Two-sided bounds for a Dirac particle in the exponential well

In the continuum in three dimensions (ħ = c = 1, unit mass), the radial Dirac equations are G′ + κG/r = (1 + E − V)F and F′ − κF/r = (1 − E + V)G, with V = −e^(−0.2r). Bound the lowest level above −1 for κ = −1 (1s1/2), κ = −2 (2p3/2) and κ = 1 (2p1/2). Errors are relative to the binding energy 1 − E.

Bounds are rounded outwards (lower ones down, upper ones up). Errors come from the printed numbers.

Eliminating F shows that Q = ∫[(G′ + κG/r)²/(1 + E − V) + (1 − E + V)G²] dr vanishes on an eigenfunction. Its denominator is positive for E > −1, as V ≤ 0. Completing the square with any guess y(r) for −F/G gives Q ≥ ∫(1 + y²)(L − E)G² dr, where L = V + (1 − y² + y′ − 2κy/r)/(1 + y²). So E ≥ inf L. Since Q falls as E rises, any G with Q < 0 at a trial energy under 1 puts a level below it (Talman's minimax). Averages are taken in G². From a simple start, and with coefficients from convex optimization, each step adds the term that does best and can be rounded and proved in interval arithmetic, with near ties going to the shorter formula. A few of the others, picked by rank, are compared with it, using unrounded and uncertified optima. The tables give L at a few radii, the lower bound's error, and the time to round and prove it. Errors are measured from the middle of a validated node count's interval.

Take κ = −1 (1s1/2).
1. With y = 0.25, L = V + (0.9375 + 0.5/r)/1.0625 ≥ 0.445, tightest at r ≈ 1.8.
2. Adding r e^(−0.1r) removes 96% of the error. That gain would be 98% as large with r/√(25 + r²) and 44% with e^(−0.1r). With y = 0.04 + 0.1202r e^(−0.1r), y′ + 2y/r = 0.08/r + 0.01202(30 − r)e^(−0.1r) and L ≥ 0.521, tightest at r ≈ 1.4 and 4.6.
3. Adding r/(4 + r²) removes 82% of the error. That gain would be 99% as large with r/√(1 + r²) and 35% with e^(−0.1r). With y = 0.013 + 0.1228r e^(−0.1r) + 0.077r/(4 + r²), y′ + 2y/r = 0.026/r + 0.01228(30 − r)e^(−0.1r) + 0.077(12 + r²)/(4 + r²)² and L ≥ 0.52388, tightest at r ≈ 0.94 and 3.2.
4. Adding r e^(−r) removes 49% of the error. That gain would be 97% as large with e^(−0.2r) and 60% with r/(100 + r²). With y = 0.004 + 0.127r e^(−0.1r) + 0.0642r/(4 + r²) + 0.0184r e^(−r), y′ + 2y/r = 0.008/r + 0.0127(30 − r)e^(−0.1r) + 0.0642(12 + r²)/(4 + r²)² + 0.0184(3 − r)e^(−r) and L ≥ 0.52419, tightest at r ≈ 0.60, 1.8 and 4.2.
A node count gives 0.5245181 < E < 0.5245182.
step | L(0.5) | L(1.3) | L(2.4) | L(3.8) | L(6) | error | time
1 | 0.919 | 0.473 | 0.460 | 0.539 | 0.660 | 17% | 20 ms
2 | 0.5691 | 0.5214 | 0.5229 | 0.5217 | 0.5238 | 0.74% | 70 ms
3 | 0.52822 | 0.52405 | 0.52394 | 0.52401 | 0.53027 | 0.13% | 0.2 s
4 | 0.52438 | 0.52437 | 0.52438 | 0.52427 | 0.52773 | 0.069% | 0.3 s
G = r e^(−0.56r) has ⟨V⟩ = −21952/35937 ≈ −0.61085 and ⟨0.56²/(1.537 − V)⟩ ≈ 0.14689, whose sum is below −0.463, so E ≤ 0.537 (2.6%). G = r e^(−0.832√(r² + 6.25)) has ⟨V⟩ ≈ −0.62583929 and ⟨(0.832r/√(6.25 + r²))²/(1.524578 − V)⟩ ≈ 0.15041698, whose sum is below −0.475422, so E ≤ 0.524578 (0.013%). The Schrödinger equation gives about 0.52936, rest mass included, which these bounds exclude even without the node count.

Take κ = −2 (2p3/2).
1. With y = 0.3, L = V + (0.91 + 1.2/r)/1.09 ≥ 0.651, tightest at r ≈ 3.3.
2. Adding r e^(−0.1r) removes 98% of the error. That gain would be 97% as large with r/(100 + r²). With y = 0.03 + 0.1015r e^(−0.1r), y′ + 4y/r = 0.12/r + 0.01015(50 − r)e^(−0.1r) and L ≥ 0.6973, tightest at r ≈ 2.1 and 4.7.
3. Adding r/(5 + r) removes 83% of the error. That gain would be 29% as large with r/(4 + r²). With y = 0.011 + 0.0408r e^(−0.1r) + 0.4103r/(5 + r), y′ + 4y/r = 0.044/r + 0.00408(50 − r)e^(−0.1r) + 0.4103(25 + 4r)/(5 + r)² and L ≥ 0.69823, tightest at r ≈ 2.0 and 5.0.
A node count gives 0.698424 < E < 0.698425.
step | L(1) | L(2.4) | L(3.7) | L(5.4) | L(8) | error | time
1 | 1.117 | 0.675 | 0.655 | 0.699 | 0.771 | 16% | 20 ms
2 | 0.7137 | 0.6975 | 0.6978 | 0.6977 | 0.7070 | 0.37% | 90 ms
3 | 0.70258 | 0.69830 | 0.69834 | 0.69825 | 0.69918 | 0.064% | 0.2 s
G = r² e^(−0.62r) has ⟨V⟩ ≈ −0.473474 and ⟨0.62²/(1.704 − V)⟩ ≈ 0.177394, whose sum is below −0.296, so E ≤ 0.704 (1.8%). G = r² e^(−0.772√(r² + 6.25)) has ⟨V⟩ ≈ −0.4828898 and ⟨(0.772r/√(6.25 + r²))²/(1.69858 − V)⟩ ≈ 0.1814696, whose sum is below −0.30142, so E ≤ 0.69858 (0.052%).

Take κ = 1 (2p1/2).
1. With y = −1.14/r + 0.2, y′ − 2y/r = 3.42/r² − 0.4/r and L ≥ 0.627, tightest at r ≈ 0 and 2.9.
2. Adding r e^(−0.1r) removes 97% of the error. That gain would be 98% as large with r/√(25 + r²). With y = −1.12/r − 0.042 + 0.107r e^(−0.1r), y′ − 2y/r = 3.36/r² + 0.084/r − 0.0107(10 + r)e^(−0.1r) and L ≥ 0.6785, tightest at r ≈ 0, 1.7 and 4.4.
3. Adding 1/(5 + r) removes 56% of the error. That gain would be 78% as large with e^(−0.2r). With y = −1.103/r + 0.43 + 0.035r e^(−0.1r) − 2.5336/(5 + r), y′ − 2y/r = 3.309/r² − 0.86/r − 0.0035(10 + r)e^(−0.1r) + 2.5336(10 + 3r)/(r(5 + r)²) and L ≥ 0.67924, tightest at r ≈ 1.6 and 4.4.
A node count gives 0.6798306 < E < 0.6798307.
step | L(0.9) | L(2.1) | L(3.4) | L(5.1) | L(8) | error | time
1 | 0.867 | 0.656 | 0.632 | 0.691 | 0.795 | 17% | 60 ms
2 | 0.6829 | 0.6788 | 0.6790 | 0.6791 | 0.6966 | 0.42% | 0.2 s
3 | 0.68309 | 0.67957 | 0.67954 | 0.67946 | 0.68390 | 0.18% | 0.3 s
G = r² e^(−0.64r) has ⟨V⟩ ≈ −0.483884 and ⟨(3/r − 0.64)²/(1.6851 − V)⟩ ≈ 0.168968, whose sum is below −0.3149, so E ≤ 0.6851 (1.6%). G = r² e^(−0.806√(r² + 6.25)) has ⟨V⟩ ≈ −0.49390496 and ⟨(3/r − 0.806r/√(6.25 + r²))²/(1.679906 − V)⟩ ≈ 0.17381037, whose sum is below −0.320094, so E ≤ 0.679906 (0.024%).

Without the node counts, the best bounds above put E(−2) − E(−1) between 0.17365 and 0.17439, and E(1) − E(−2) between −0.0194 and −0.0183, which fixes the sign of this spin–orbit splitting.